# Squares built from the electrons' equations of motion: the π electrons of glyoxylic acid with its C2–C3 bond stretched to 1.70 Å

Glyoxylic acid (C₂H₂O₃, SMILES O=CC(=O)O, with its heavy atoms numbered from the left), with its C2–C3 bond stretched from 1.53 to 1.70 Å. Bond lengths in Å: O1–C2 1.19; C3–O4 1.20. We keep 6 electrons in 5 atom-centred combinations of RHF/6-31G orbitals, and freeze the other 32. They are 1 = p(O1), 2 = p(C2), 3 = p(C3), 4 = p(O4), 5 = p(O5). Only the Coulomb integrals (pp|qq) are kept, and the mean field of the others is included in h. Off-diagonal elements of h that are smaller than 20 millihartree are dropped.

H = Σ h_pq E_pq + ½ Σ (pq|rs) (E_pq E_rs − δ_qr E_ps), where E_pq = a†_p↑ a_q↑ + a†_p↓ a_q↓. It is defined by these rounded integrals, in units of 5 millihartree, with h_pq = h_qp and (pq|rs) = (qp|rs) = (rs|pq). Any others are zero.
h11 = −355, h22 = −334, h33 = −397, h44 = −388, h55 = −443, h12 = −35, h23 = −16, h34 = −35, h35 = −28, h45 = 4
(11|11) = 166, (11|22) = 74, (11|33) = 40, (11|44) = 29, (11|55) = 35, (22|22) = 128, (22|33) = 57, (22|44) = 40, (22|55) = 40, (33|33) = 133, (33|44) = 75, (33|55) = 70, (44|44) = 163, (44|55) = 45, (55|55) = 159

Proved bounds are rounded outwards, and the gaps between them come from the printed numbers. Means, estimates and other approximate numbers below are rounded one at a time, so a list of them can miss its exact total in the last digit, and one that shows as zero may just be small. The bounds and gains that are used to compare choices come from unrounded coefficients, so a proof with rounded ones can differ from them. Choices that are combined are tuned again together, so their gains do not simply add.

The aim is to bound the lowest energy E of 6 electrons from below, with one pair of squares for each spin orbital. Write a1 = a_1↑, s1↓ = 2 a†_1↓ a_1↓ − 1, z1 = E_11 − 1, T12 = E_12 + E_21 and |A|² = A†A. In these terms,
H = −1412 − 94 z1 − 59 z2 − 88.5 z3 − 117.5 z4 − 173.5 z5 − 35 T12 − 16 T23 − 35 T34 − 28 T35 + 4 T45 + 83 z1² + 64 z2² + 66.5 z3² + 81.5 z4² + 79.5 z5² + 74 z1 z2 + 40 z1 z3 + 29 z1 z4 + 35 z1 z5 + 57 z2 z3 + 40 z2 z4 + 40 z2 z5 + 75 z3 z4 + 70 z3 z5 + 45 z4 z5

## A trial state

For an upper bound use a Gutzwiller state ψ. Start from the determinant with these molecular orbitals, given as unnormalized combinations of orbitals 1 to 5:
two electrons in each of (−1, 0, 9, −5, 50), (−2, 2, 21, 50, 0) and (50, 23, 3, −1, 0)
Expand it in occupations of the original orbitals, and multiply each term by g_p for every doubly occupied p, with g = (0.4, 0.95, 0.9, 0.45, 0.6).
Summing exactly over its determinants gives, after rounding,
⟨z⟩ ≈ (0.19, −0.19, −0.20, 0.35, 0.86), with the variances (0.28, 0.29, 0.36, 0.30, 0.13)
⟨T12⟩ ≈ 1.76, ⟨T23⟩ ≈ 0.26, ⟨T34⟩ ≈ 1.63, ⟨T35⟩ ≈ 0.82, ⟨T45⟩ ≈ −0.57
and E ≤ −1617.61.

## The squares

The commutator [a_p, H] is a sum of hops h_pq a_q, plus a_p times the potential of the other electrons. Take an operator of that form, with adjustable coefficients:
B_p = (φ_p + Δ_p s_p↓) a_p + Σ f_pq a_q, with φ_p = v_p + Σ Λ_pq z_q, and both sums over q ≠ p.
If B_p were exactly [a_p, H − μN], and removing an electron from p and adding one to it each cost a sharp energy w, measured from the chemical potential μ, then w a_p + B_p and w a_p† − B_p† would both annihilate the ground state. Scaling w and B_p together only changes the weight of their squares, so our w needn't be that energy. So let G_p be (|w a_p + B_p|² + |w a_p† − B_p†|²)/4w, plus the same with the spins exchanged. Its terms with six fermion operators cancel, and expanding gives
G_p = w/2 + ½ Σ f_pq (1 − Λ_pq/2w) T_pq + Δ_p (2 z_p² − 1) + (1 + Δ_p/w) φ_p z_p + (Σ f_pq² + Δ_p² + φ_p²)/2w ≥ 0.
We allow an f_pq only where h_pq isn't zero. Then f_pq + f_qp ≈ 2 h_pq would pay for a whole hop, though it is usually best to pay for only part. Each Δ_p takes 2 Δ_p z_p² out of the repulsion, and the constant is least when w² ≈ Σ f_pq² + Δ_p² + v_p². Whatever hopping is left over can still be bounded by filling levels, and whatever repulsion is left over can be dropped, so long as it stays positive.

## Using only each orbital's own repulsion

Begin with every Λ = 0. For charges that add up to zero, the repulsion is at least about 27.1 Σ z², so equal Δ could be at most about 13.6. Tuning all the coefficients numerically, and keeping the best of five attempts after rounding, gives
w1 = 35.7, B1 = (−13.4 + 18 s1↓) a1 − 29.8 a2
w2 = 40.4, B2 = (9.7 + 15.1 s2↓) a2 − 33.8 a1 − 14.8 a3
w3 = 29, B3 = (7.1 + 6.9 s3↓) a3 − 10.6 a2 − 21.2 a4 − 14 a5
w4 = 49.8, B4 = (−28.2 + 28.7 s4↓) a4 − 36.5 a3 + 10.6 a5
w5 = 48.6, B5 = (−58.4 + 27.8 s5↓) a5 − 23.6 a3 + 10.3 a4

Expanded and rounded, without the terms that round to zero, these give
G1 ≈ 19.3 − 20.2 z1 − 14.9 T12 + 36 z1²
G2 ≈ 25.9 + 13.3 z2 − 16.9 T12 − 7.4 T23 + 30.2 z2²
G3 ≈ 22.4 + 8.8 z3 − 5.3 T23 − 10.6 T34 − 7 T35 + 13.8 z3²
G4 ≈ 27 − 44.5 z4 − 18.3 T34 + 5.3 T45 + 57.4 z4²
G5 ≈ 46.4 − 91.8 z5 − 11.8 T35 + 5.2 T45 + 55.6 z5²

What the unrounded G leave is
H − Σ G ≈ −1553 − 73.8 z1 − 72.3 z2 − 97.3 z3 − 73 z4 − 81.7 z5 − 3.2 T12 − 3.3 T23 − 6.2 T34 − 9.2 T35 − 6.5 T45 + 47 z1² + 33.8 z2² + 52.7 z3² + 24.1 z4² + 23.9 z5² + 74 z1 z2 + 40 z1 z3 + 29 z1 z4 + 35 z1 z5 + 57 z2 z3 + 40 z2 z4 + 40 z2 z5 + 75 z3 z4 + 70 z3 z5 + 45 z4 z5
Exact elimination shows that its quadratic part W(z), before rounding, is nonnegative for charges that add up to zero, so we can drop the square W(z − m), with the tuned centre m = (0.25, −0.16, −0.17, 0.34, 0.74), which has the same sum as z. With the unrounded coefficients, that leaves a constant of at least −1394.04 and a matrix of terms in the E_pq whose eigenvalues, rounded down, are −52.88, −35.88, −30.95, −30.9 and −26.63. Filling the lowest gives E ≥ −1394.04 − 2·52.88 − 2·35.88 − 2·30.95 = −1633.46.

The lower bound is at most 15.85 below the upper bound. Evaluating each nonnegative part in ψ shows where that slack lies.

| part | slack |
| --- | --- |
| G1 | 0.88 |
| G2 | 1.70 |
| G3 | 1.68 |
| G4 | 2.90 |
| G5 | 2.89 |
| the dropped square W(z − m) | 3.85 |
| the one-electron part, above its minimum | 1.95 |

## Adding the other orbitals' charges

The Δ are limited by the patterns of charges on which W nearly vanishes, and it is smallest on about (0.0, −0.2, −0.6, 1.0, −0.2). These squares make each charge fluctuate, but say nothing about how different charges are correlated, so the bound acts as if they fluctuated together in the cheapest way. A term Λ_pq lets G_p limit the covariance of z_p and z_q, so it should help most where the covariance that the bound assumes is furthest from that in ψ. The table has every pair. The last column is the gain from allowing that pair's two Λ (computed, allowing several squares for each orbital, and not proved).

| pair | covariance that the bound assumes | in ψ | gain |
| --- | --- | --- | --- |
| 1–2 | −0.26 | −0.28 | 0.53 |
| 1–3 | 0.26 | 0.00 | 1.40 |
| 1–4 | −0.09 | 0.00 | 0.34 |
| 1–5 | −0.14 | 0.00 | 0.69 |
| 2–3 | −0.28 | −0.01 | 0.70 |
| 2–4 | 0.08 | 0.00 | 0.15 |
| 2–5 | 0.16 | 0.00 | 0.46 |
| 3–4 | −0.20 | −0.26 | 0.52 |
| 3–5 | −0.15 | −0.09 | 0.28 |
| 4–5 | 0.03 | −0.04 | 0.36 |

A pair can help with others though not alone, so we start from all those in the table, and leave out each in turn, smallest gain first, if 90% of their combined gain remains. With several squares still allowed, all the pairs in the table would together gain about 4.23, and 1–2, 1–3, 1–5, 2–3 and 3–4 alone give 4.09 of that. Tuning again as before, with just one G for each orbital, gives
w1 = 12.2, B1 = (−5.5 + 7.5 s1↓ + 6.2 z2 + 0.7 z3 + 2.2 z5) a1 − 7.6 a2
w2 = 29.4, B2 = (15.4 + 3.6 s2↓ − 34.4 z1 + 1.6 z3) a2 − 39 a1 − 10.3 a3
w3 = 41.6, B3 = (16 + 8.9 s3↓ − 14.5 z1 − 12.2 z2 − 13.5 z4) a3 − 17.1 a2 − 34.8 a4 − 20.1 a5
w4 = 44.6, B4 = (−23.8 + 29.4 s4↓ + 15.5 z3) a4 − 26.6 a3 + 8.8 a5
w5 = 45.5, B5 = (−55.8 + 27.2 s5↓ + 2.7 z1) a5 − 22 a3 + 8.9 a4

Expanded and rounded, without the terms that round to zero, these give
G1 ≈ 4.5 − 8.9 z1 − 2.8 z2 − 0.3 z3 − z5 − 2.8 T12 + 15 z1² + 1.6 z2² + 0.2 z5² + 10 z1 z2 + 1.1 z1 z3 + 3.6 z1 z5 + 0.4 z2 z3 + 1.1 z2 z5 + 0.1 z3 z5
G2 ≈ 43 − 18 z1 + 17.3 z2 + 0.8 z3 − 30.9 T12 − 5 T23 + 20.1 z1² + 7.2 z2² − 38.6 z1 z2 − 1.9 z1 z3 + 1.8 z2 z3
G3 ≈ 38.9 − 5.6 z1 − 4.7 z2 + 19.4 z3 − 5.2 z4 − 9.8 T23 − 20.2 T34 − 10.1 T35 + 2.5 z1² + 1.8 z2² + 17.8 z3² + 2.2 z4² + 4.3 z1 z2 − 17.6 z1 z3 + 4.7 z1 z4 − 14.8 z2 z3 + 4 z2 z4 − 16.4 z3 z4
G4 ≈ 17.7 − 8.3 z3 − 39.5 z4 − 11 T34 + 4.4 T45 + 2.7 z3² + 58.8 z4² + 25.7 z3 z4
G5 ≈ 44.1 − 3.3 z1 − 89.2 z5 − 11 T35 + 4.5 T45 + 0.1 z1² + 54.4 z5² + 4.3 z1 z5

What the unrounded G leave is
H − Σ G ≈ −1560.2 − 58.2 z1 − 68.8 z2 − 100.2 z3 − 72.8 z4 − 83.4 z5 − 1.3 T12 − 1.2 T23 − 3.8 T34 − 7 T35 − 4.9 T45 + 45.3 z1² + 53.4 z2² + 45.9 z3² + 20.5 z4² + 24.9 z5² + 98.3 z1 z2 + 58.3 z1 z3 + 24.3 z1 z4 + 27.1 z1 z5 + 69.7 z2 z3 + 36 z2 z4 + 38.9 z2 z5 + 65.7 z3 z4 + 69.9 z3 z5 + 45 z4 z5
Exact elimination shows that its quadratic part W(z), before rounding, is nonnegative for charges that add up to zero, so we can drop the square W(z − m), with the tuned centre m = (0.24, −0.18, −0.11, 0.58, 0.47), which has the same sum as z. With the unrounded coefficients, that leaves a constant of at least −1394.63 and a matrix of terms in the E_pq whose eigenvalues, rounded down, are −49.91, −34.83, −33.12, −33.07 and −31.43. Filling the lowest gives E ≥ −1394.63 − 2·49.91 − 2·34.83 − 2·33.12 = −1630.35.

The lower bound is at most 12.74 below the upper bound. Evaluating each nonnegative part in ψ shows where that slack lies.

| part | slack |
| --- | --- |
| G1 | 0.27 |
| G2 | 1.67 |
| G3 | 2.95 |
| G4 | 2.64 |
| G5 | 3.01 |
| the dropped square W(z − m) | 1.31 |
| the one-electron part, above its minimum | 0.89 |

## Result

So −1630.35 ≤ E ≤ −1617.61 is proved for this Hamiltonian. The window is 12.74 wide (about 64 millihartree). Diagonalizing in floating point gives E ≈ −1617.73, which isn't part of the proof.

# The same method for the π electrons of glyoxylic acid with its C2–C3 bond stretched to 2.30 Å

Glyoxylic acid (C₂H₂O₃, SMILES O=CC(=O)O, with its heavy atoms numbered from the left), with its C2–C3 bond stretched from 1.53 to 2.30 Å. Bond lengths in Å: O1–C2 1.19; C3–O4 1.20. We keep 6 electrons in 5 atom-centred combinations of RHF/6-31G orbitals, and freeze the other 32. They are 1 = p(O1), 2 = p(C2), 3 = p(C3), 4 = p(O4), 5 = p(O5). Only the Coulomb integrals (pp|qq) are kept, and the mean field of the others is included in h. Off-diagonal elements of h that are smaller than 20 millihartree are dropped.

H = Σ h_pq E_pq + ½ Σ (pq|rs) (E_pq E_rs − δ_qr E_ps), where E_pq = a†_p↑ a_q↑ + a†_p↓ a_q↓. It is defined by these rounded integrals, in units of 5 millihartree, with h_pq = h_qp and (pq|rs) = (qp|rs) = (rs|pq). Any others are zero.
h11 = −343, h22 = −302, h33 = −371, h44 = −379, h55 = −429, h12 = −34, h23 = −6, h34 = −35, h35 = −28, h45 = 4
(11|11) = 166, (11|22) = 74, (11|33) = 33, (11|44) = 25, (11|55) = 30, (22|22) = 128, (22|33) = 44, (22|44) = 33, (22|55) = 34, (33|33) = 131, (33|44) = 74, (33|55) = 69, (44|44) = 164, (44|55) = 45, (55|55) = 160

The aim is to bound the lowest energy E of 6 electrons from below, with one pair of squares for each spin orbital. Write a1 = a_1↑, s1↓ = 2 a†_1↓ a_1↓ − 1, z1 = E_11 − 1, T12 = E_12 + E_21 and |A|² = A†A. In these terms,
H = −1363 − 98 z1 − 53 z2 − 85.5 z3 − 120 z4 − 171 z5 − 34 T12 − 6 T23 − 35 T34 − 28 T35 + 4 T45 + 83 z1² + 64 z2² + 65.5 z3² + 82 z4² + 80 z5² + 74 z1 z2 + 33 z1 z3 + 25 z1 z4 + 30 z1 z5 + 44 z2 z3 + 33 z2 z4 + 34 z2 z5 + 74 z3 z4 + 69 z3 z5 + 45 z4 z5

## A trial state

For an upper bound use a Gutzwiller state ψ. Start from the determinant with these molecular orbitals, given as unnormalized combinations of orbitals 1 to 5:
two electrons in each of (0, 0, 5, −2, 25), (0, 1, 20, 50, −1) and (50, 23, 1, 0, 0)
Expand it in occupations of the original orbitals, and multiply each term by g_p for every doubly occupied p, with g = (0.45, 0.85, 0.9, 0.5, 0.6).
Summing exactly over its determinants gives, after rounding,
⟨z⟩ ≈ (0.26, −0.26, −0.26, 0.43, 0.84), with the variances (0.29, 0.29, 0.37, 0.31, 0.14)
⟨T12⟩ ≈ 1.76, ⟨T23⟩ ≈ 0.07, ⟨T34⟩ ≈ 1.62, ⟨T35⟩ ≈ 0.90, ⟨T45⟩ ≈ −0.59
and E ≤ −1565.64.

## Using only each orbital's own repulsion

Begin with every Λ = 0. For charges that add up to zero, the repulsion is at least about 29.2 Σ z², so equal Δ could be at most about 14.6. Tuning all the coefficients numerically, and keeping the best of five attempts after rounding, gives
w1 = 46.3, B1 = (−21.7 + 20.2 s1↓) a1 − 39.4 a2
w2 = 33.6, B2 = (10.4 + 14.9 s2↓) a2 − 28.6 a1 − 6.9 a3
w3 = 24.8, B3 = (7.5 + 7.2 s3↓) a3 − 5.1 a2 − 18.6 a4 − 12.6 a5
w4 = 53.7, B4 = (−31.7 + 28.5 s4↓) a4 − 40.4 a3 + 11.7 a5
w5 = 48.9, B5 = (−56.9 + 28.2 s5↓) a5 − 24.8 a3 + 10.6 a4

Expanded and rounded, without the terms that round to zero, these give
G1 ≈ 29.2 − 31.2 z1 − 19.7 T12 + 40.4 z1²
G2 ≈ 19.7 + 15 z2 − 14.3 T12 − 3.5 T23 + 29.8 z2²
G3 ≈ 18.1 + 9.7 z3 − 2.6 T23 − 9.3 T34 − 6.3 T35 + 14.4 z3²
G4 ≈ 31.7 − 48.5 z4 − 20.2 T34 + 5.9 T45 + 57 z4²
G5 ≈ 44.9 − 89.7 z5 − 12.4 T35 + 5.3 T45 + 56.4 z5²

What the unrounded G leave is
H − Σ G ≈ −1506.6 − 66.8 z1 − 68 z2 − 95.2 z3 − 71.5 z4 − 81.3 z5 − 5.5 T34 − 9.3 T35 − 7.2 T45 + 42.6 z1² + 34.2 z2² + 51.1 z3² + 25 z4² + 23.6 z5² + 74 z1 z2 + 33 z1 z3 + 25 z1 z4 + 30 z1 z5 + 44 z2 z3 + 33 z2 z4 + 34 z2 z5 + 74 z3 z4 + 69 z3 z5 + 45 z4 z5
Exact elimination shows that its quadratic part W(z), before rounding, is nonnegative for charges that add up to zero, so we can drop the square W(z − m), with the tuned centre m = (0.35, −0.12, 0.2, −0.01, 0.58), which has the same sum as z. With the unrounded coefficients, that leaves a constant of at least −1397.88 and a matrix of terms in the E_pq whose eigenvalues, rounded down, are −45.52, −22.15, −22.13, −22.06 and −22.04. Filling the lowest gives E ≥ −1397.88 − 2·45.52 − 2·22.15 − 2·22.13 = −1577.48.

The lower bound is at most 11.84 below the upper bound.

| part | slack |
| --- | --- |
| G1 | 0.90 |
| G2 | 1.04 |
| G3 | 0.95 |
| G4 | 2.76 |
| G5 | 3.05 |
| the dropped square W(z − m) | 2.59 |
| the one-electron part, above its minimum | 0.53 |
| rounding of the total and of the rows above | 0.02 |

## Adding the other orbitals' charges

The Δ are limited by the patterns of charges on which W nearly vanishes, and it is smallest on about (0.2, −0.4, −0.8, 1.0, 0.1). The table has every pair. The last column is the gain from allowing that pair's two Λ (computed, allowing several squares for each orbital, and not proved).

| pair | covariance that the bound assumes | in ψ | gain |
| --- | --- | --- | --- |
| 1–2 | −0.25 | −0.29 | 0.00 |
| 1–3 | 0.20 | 0.00 | 0.50 |
| 1–4 | −0.05 | 0.00 | 0.09 |
| 1–5 | −0.15 | 0.00 | 0.43 |
| 2–3 | −0.15 | 0.00 | 0.18 |
| 2–4 | 0.00 | 0.00 | 0.00 |
| 2–5 | 0.14 | 0.00 | 0.28 |
| 3–4 | −0.22 | −0.27 | 0.36 |
| 3–5 | −0.16 | −0.10 | 0.38 |
| 4–5 | 0.07 | −0.04 | 0.58 |

A pair can help with others though not alone, so we start from all those in the table, and leave out each in turn, smallest gain first, if 90% of their combined gain remains. With several squares still allowed, all the pairs in the table would together gain about 2.27, and 1–3, 1–5, 3–4 and 3–5 alone give 2.20 of that. Tuning again as before, with just one G for each orbital, gives
w1 = 57.1, B1 = (−28.5 + 25.4 s1↓ − 1.4 z3 + 1.7 z5) a1 − 48.3 a2
w2 = 23.2, B2 = (7.3 + 10.9 s2↓) a2 − 19.7 a1 − 3.9 a3
w3 = 48.8, B3 = (−10.8 + 25.4 s3↓ − 0.3 z1 + 22.5 z4 + 26.5 z5) a3 − 8.1 a2 − 28.5 a4 − 17.8 a5
w4 = 56.5, B4 = (−32.3 + 31.4 s4↓ + 9 z3) a4 − 39 a3 + 12.9 a5
w5 = 46.3, B5 = (−54.7 + 26.7 s5↓ + 0.8 z1 − 0.7 z3) a5 − 23.1 a3 + 10.6 a4

Expanded and rounded, without the terms that round to zero, these give
G1 ≈ 36.3 − 41.2 z1 + 0.7 z3 − 0.8 z5 − 24.2 T12 + 50.8 z1² − 2 z1 z3 + 2.5 z1 z5
G2 ≈ 13.1 + 10.7 z2 − 9.9 T12 − 2 T23 + 21.8 z2²
G3 ≈ 19 + 0.1 z1 − 16.4 z3 − 5 z4 − 5.9 z5 − 4.1 T23 − 11 T34 − 6.5 T35 + 50.8 z3² + 5.2 z4² + 7.2 z5² − 0.5 z1 z3 − 0.1 z1 z4 − 0.2 z1 z5 + 34.2 z3 z4 + 40.3 z3 z5 + 12.2 z4 z5
G4 ≈ 29.7 − 5.1 z3 − 50.3 z4 − 17.9 T34 + 6.5 T45 + 0.7 z3² + 62.8 z4² + 14 z3 z4
G5 ≈ 43.4 − 0.9 z1 + 0.8 z3 − 86.2 z5 − 11.6 T35 + 5.3 T45 + 53.4 z5² + 1.3 z1 z5 − 1.1 z3 z5

What the unrounded G leave is
H − Σ G ≈ −1504.7 − 55.9 z1 − 63.7 z2 − 65.5 z3 − 64.8 z4 − 78 z5 − 6.1 T34 − 9.9 T35 − 7.8 T45 + 32.2 z1² + 42.2 z2² + 14 z3² + 14 z4² + 19.4 z5² + 74 z1 z2 + 35.5 z1 z3 + 25.1 z1 z4 + 26.4 z1 z5 + 44 z2 z3 + 33 z2 z4 + 34 z2 z5 + 25.8 z3 z4 + 29.9 z3 z5 + 32.8 z4 z5
Exact elimination shows that its quadratic part W(z), before rounding, is nonnegative for charges that add up to zero, so we can drop the square W(z − m), with the tuned centre m = (−0.1, 0.09, 0.1, 0.27, 0.64), which has the same sum as z. With the unrounded coefficients, that leaves a constant of at least −1355.18 and a matrix of terms in the E_pq whose eigenvalues, rounded down, are −53.53, −28.47, −28.47, −28.43 and −28.42. Filling the lowest gives E ≥ −1355.18 − 2·53.53 − 2·28.47 − 2·28.47 = −1576.12.

The lower bound is at most 10.48 below the upper bound.

| part | slack |
| --- | --- |
| G1 | 1.15 |
| G2 | 0.64 |
| G3 | 1.28 |
| G4 | 2.52 |
| G5 | 2.80 |
| the dropped square W(z − m) | 1.56 |
| the one-electron part, above its minimum | 0.52 |
| rounding of the total and of the rows above | 0.01 |

## Result

So −1576.12 ≤ E ≤ −1565.64 is proved for this Hamiltonian. The window is 10.48 wide (about 52 millihartree). Diagonalizing in floating point gives E ≈ −1565.80, which isn't part of the proof.

# The same method for the out-of-plane π electrons of glyoxylic acid with its C2–C3 bond stretched to 3.20 Å

Glyoxylic acid (C₂H₂O₃, SMILES O=CC(=O)O, with its heavy atoms numbered from the left), with its C2–C3 bond stretched from 1.53 to 3.20 Å. Bond lengths in Å: O1–C2 1.19; C3–O4 1.20. We keep 6 electrons in 5 atom-centred combinations of RHF/6-31G orbitals, and freeze the other 32. They are 1 = p(O1), 2 = p(C2), 3 = p(C3), 4 = p(O4), 5 = p(O5). Only the Coulomb integrals (pp|qq) are kept, and the mean field of the others is included in h. Off-diagonal elements of h that are smaller than 20 millihartree are dropped.

H = Σ h_pq E_pq + ½ Σ (pq|rs) (E_pq E_rs − δ_qr E_ps), where E_pq = a†_p↑ a_q↑ + a†_p↓ a_q↓. It is defined by these rounded integrals, in units of 5 millihartree, with h_pq = h_qp and (pq|rs) = (qp|rs) = (rs|pq). Any others are zero.
h11 = −332, h22 = −272, h33 = −347, h44 = −370, h55 = −413, h12 = −34, h34 = −35, h35 = −28, h45 = 4
(11|11) = 166, (11|22) = 74, (11|33) = 26, (11|44) = 21, (11|55) = 24, (22|22) = 128, (22|33) = 32, (22|44) = 26, (22|55) = 27, (33|33) = 131, (33|44) = 74, (33|55) = 69, (44|44) = 164, (44|55) = 45, (55|55) = 160

The aim is to bound the lowest energy E of 6 electrons from below, with one pair of squares for each spin orbital. Write a1 = a_1↑, s1↓ = 2 a†_1↓ a_1↓ − 1, z1 = E_11 − 1, T12 = E_12 + E_21 and |A|² = A†A. In these terms,
H = −1316 − 104 z1 − 49 z2 − 80.5 z3 − 122 z4 − 168 z5 − 34 T12 − 35 T34 − 28 T35 + 4 T45 + 83 z1² + 64 z2² + 65.5 z3² + 82 z4² + 80 z5² + 74 z1 z2 + 26 z1 z3 + 21 z1 z4 + 24 z1 z5 + 32 z2 z3 + 26 z2 z4 + 27 z2 z5 + 74 z3 z4 + 69 z3 z5 + 45 z4 z5

## A trial state

For an upper bound use a Gutzwiller state ψ. Start from the determinant with these molecular orbitals, given as unnormalized combinations of orbitals 1 to 5:
two electrons in each of (0, 0, 2, −1, 10), (0, 0, 2, 5, 0) and (5, 3, 0, 0, 0)
Expand it in occupations of the original orbitals, and multiply each term by g_p for every doubly occupied p, with g = (0.65, 0.65, 0.9, 0.5, 0.6).
Summing exactly over its determinants gives, after rounding,
⟨z⟩ ≈ (0.31, −0.31, −0.26, 0.44, 0.82), with the variances (0.30, 0.30, 0.37, 0.30, 0.15)
⟨T12⟩ ≈ 1.77, ⟨T34⟩ ≈ 1.60, ⟨T35⟩ ≈ 0.93, ⟨T45⟩ ≈ −0.60
and E ≤ −1520.53.

## Using only each orbital's own repulsion

Begin with every Λ = 0. For charges that add up to zero, the repulsion is at least about 30.2 Σ z², so equal Δ could be at most about 15.1. Tuning all the coefficients numerically, and keeping the best of five attempts after rounding, gives
w1 = 53.8, B1 = (−29.6 + 22.3 s1↓) a1 − 45.1 a2
w2 = 27.4, B2 = (10 + 13.8 s2↓) a2 − 22.9 a1
w3 = 23.7, B3 = (8.9 + 7 s3↓) a3 − 17.9 a4 − 12.4 a5
w4 = 54.8, B4 = (−34.1 + 28.3 s4↓) a4 − 41.3 a3 + 11.5 a5
w5 = 50.4, B5 = (−57.7 + 28.6 s5↓) a5 − 26.2 a3 + 10.6 a4

Expanded and rounded, without the terms that round to zero, these give
G1 ≈ 36.3 − 41.9 z1 − 22.6 T12 + 44.6 z1²
G2 ≈ 14.8 + 15 z2 − 11.5 T12 + 27.6 z2²
G3 ≈ 17.6 + 11.5 z3 − 9 T34 − 6.2 T35 + 14 z3²
G4 ≈ 33.8 − 51.7 z4 − 20.7 T34 + 5.8 T45 + 56.6 z4²
G5 ≈ 45.7 − 90.4 z5 − 13.1 T35 + 5.3 T45 + 57.2 z5²

What the unrounded G leave is
H − Σ G ≈ −1464.1 − 62.1 z1 − 64 z2 − 92 z3 − 70.3 z4 − 77.6 z5 − 5.4 T34 − 8.7 T35 − 7.1 T45 + 38.4 z1² + 36.4 z2² + 51.5 z3² + 25.4 z4² + 22.8 z5² + 74 z1 z2 + 26 z1 z3 + 21 z1 z4 + 24 z1 z5 + 32 z2 z3 + 26 z2 z4 + 27 z2 z5 + 74 z3 z4 + 69 z3 z5 + 45 z4 z5
Exact elimination shows that its quadratic part W(z), before rounding, is nonnegative for charges that add up to zero, so we can drop the square W(z − m), with the tuned centre m = (0.24, 0.06, 0.2, −0.03, 0.53), which has the same sum as z. With the unrounded coefficients, that leaves a constant of at least −1354.46 and a matrix of terms in the E_pq whose eigenvalues, rounded down, are −44.62, −22.24, −22.2, −21.98 and −21.97. Filling the lowest gives E ≥ −1354.46 − 2·44.62 − 2·22.24 − 2·22.2 = −1532.58.

The lower bound is at most 12.05 below the upper bound.

| part | slack |
| --- | --- |
| G1 | 1.23 |
| G2 | 0.86 |
| G3 | 0.58 |
| G4 | 2.63 |
| G5 | 3.18 |
| the dropped square W(z − m) | 2.69 |
| the one-electron part, above its minimum | 0.88 |

## Adding the other orbitals' charges

The Δ are limited by the patterns of charges on which W nearly vanishes, and it is smallest on about (−0.8, 1.0, 0.6, −0.8, −0.1). The table has every pair. The last column is the gain from allowing that pair's two Λ (computed, allowing several squares for each orbital, and not proved).

| pair | covariance that the bound assumes | in ψ | gain |
| --- | --- | --- | --- |
| 1–2 | −0.23 | −0.30 | 0.65 |
| 1–3 | 0.12 | 0.00 | 0.17 |
| 1–4 | −0.02 | 0.00 | 0.01 |
| 1–5 | −0.12 | 0.00 | 0.19 |
| 2–3 | −0.04 | 0.00 | 0.02 |
| 2–4 | −0.04 | 0.00 | 0.04 |
| 2–5 | 0.08 | 0.00 | 0.10 |
| 3–4 | −0.24 | −0.26 | 0.60 |
| 3–5 | −0.17 | −0.11 | 0.68 |
| 4–5 | 0.11 | −0.04 | 1.03 |

A pair can help with others though not alone, so we start from all those in the table, and leave out each in turn, smallest gain first, if 90% of their combined gain remains. With several squares still allowed, all the pairs in the table would together gain about 1.86, and 1–2, 1–5 and 4–5 alone give 1.68 of that. Tuning again as before, with just one G for each orbital, gives
w1 = 55.1, B1 = (−37.1 + 17.7 s1↓ − 24.1 z2 + 5 z5) a1 − 55.8 a2
w2 = 2, B2 = (−0.4 + 2 s2↓ + 3.9 z1) a2 − 0.1 a1
w3 = 41.2, B3 = (15.4 + 14.6 s3↓) a3 − 30.6 a4 − 20.8 a5
w4 = 41, B4 = (−19.2 + 21.6 s4↓ − 9.2 z5) a4 − 30.4 a3 + 9.3 a5
w5 = 40.1, B5 = (−42.4 + 22.9 s5↓ − 3.6 z1 − 7.3 z4) a5 − 20.3 a3 + 8.9 a4

Expanded and rounded, without the terms that round to zero, these give
G1 ≈ 53.4 − 49 z1 + 16.2 z2 − 3.4 z5 − 34 T12 + 35.4 z1² + 5.3 z2² + 0.2 z5² − 31.8 z1 z2 + 6.6 z1 z5 − 2.2 z2 z5
G2 ≈ −0.8 z1 − 0.8 z2 + 3.8 z1² + 4 z2² + 7.8 z1 z2
G3 ≈ 28.1 + 20.9 z3 − 15.3 T34 − 10.4 T35 + 29.2 z3²
G4 ≈ 21.4 − 29.3 z4 + 4.3 z5 − 15.2 T34 + 5.2 T45 + 43.2 z4² + z5² − 14 z4 z5
G5 ≈ 32.2 + 3.8 z1 + 7.7 z4 − 66.6 z5 − 10.2 T35 + 4.9 T45 + 0.2 z1² + 0.7 z4² + 45.8 z5² + 0.7 z1 z4 − 5.7 z1 z5 − 11.5 z4 z5

What the unrounded G leave is
H − Σ G ≈ −1451.2 − 58 z1 − 64.4 z2 − 101.4 z3 − 100.4 z4 − 102.3 z5 − 4.5 T34 − 7.5 T35 − 6 T45 + 43.6 z1² + 54.7 z2² + 36.3 z3² + 38.1 z4² + 32.9 z5² + 98 z1 z2 + 26 z1 z3 + 20.3 z1 z4 + 23 z1 z5 + 32 z2 z3 + 26 z2 z4 + 29.2 z2 z5 + 74 z3 z4 + 69 z3 z5 + 70.5 z4 z5
Exact elimination shows that its quadratic part W(z), before rounding, is nonnegative for charges that add up to zero, so we can drop the square W(z − m), with the tuned centre m = (0.03, 0.07, 0.49, 0.32, 0.09), which has the same sum as z. With the unrounded coefficients, that leaves a constant of at least −1328.26 and a matrix of terms in the E_pq whose eigenvalues, rounded down, are −46.5, −27.32, −27.32, −27.21 and −27.2. Filling the lowest gives E ≥ −1328.26 − 2·46.5 − 2·27.32 − 2·27.32 = −1530.54.

The lower bound is at most 10.01 below the upper bound.

| part | slack |
| --- | --- |
| G1 | 1.69 |
| G2 | 0.05 |
| G3 | 1.26 |
| G4 | 2.42 |
| G5 | 2.87 |
| the dropped square W(z − m) | 1.18 |
| the one-electron part, above its minimum | 0.53 |
| rounding of the total and of the rows above | 0.01 |

## Result

So −1530.54 ≤ E ≤ −1520.53 is proved for this Hamiltonian. The window is 10.01 wide (about 50 millihartree). Diagonalizing in floating point gives E ≈ −1520.65, which isn't part of the proof.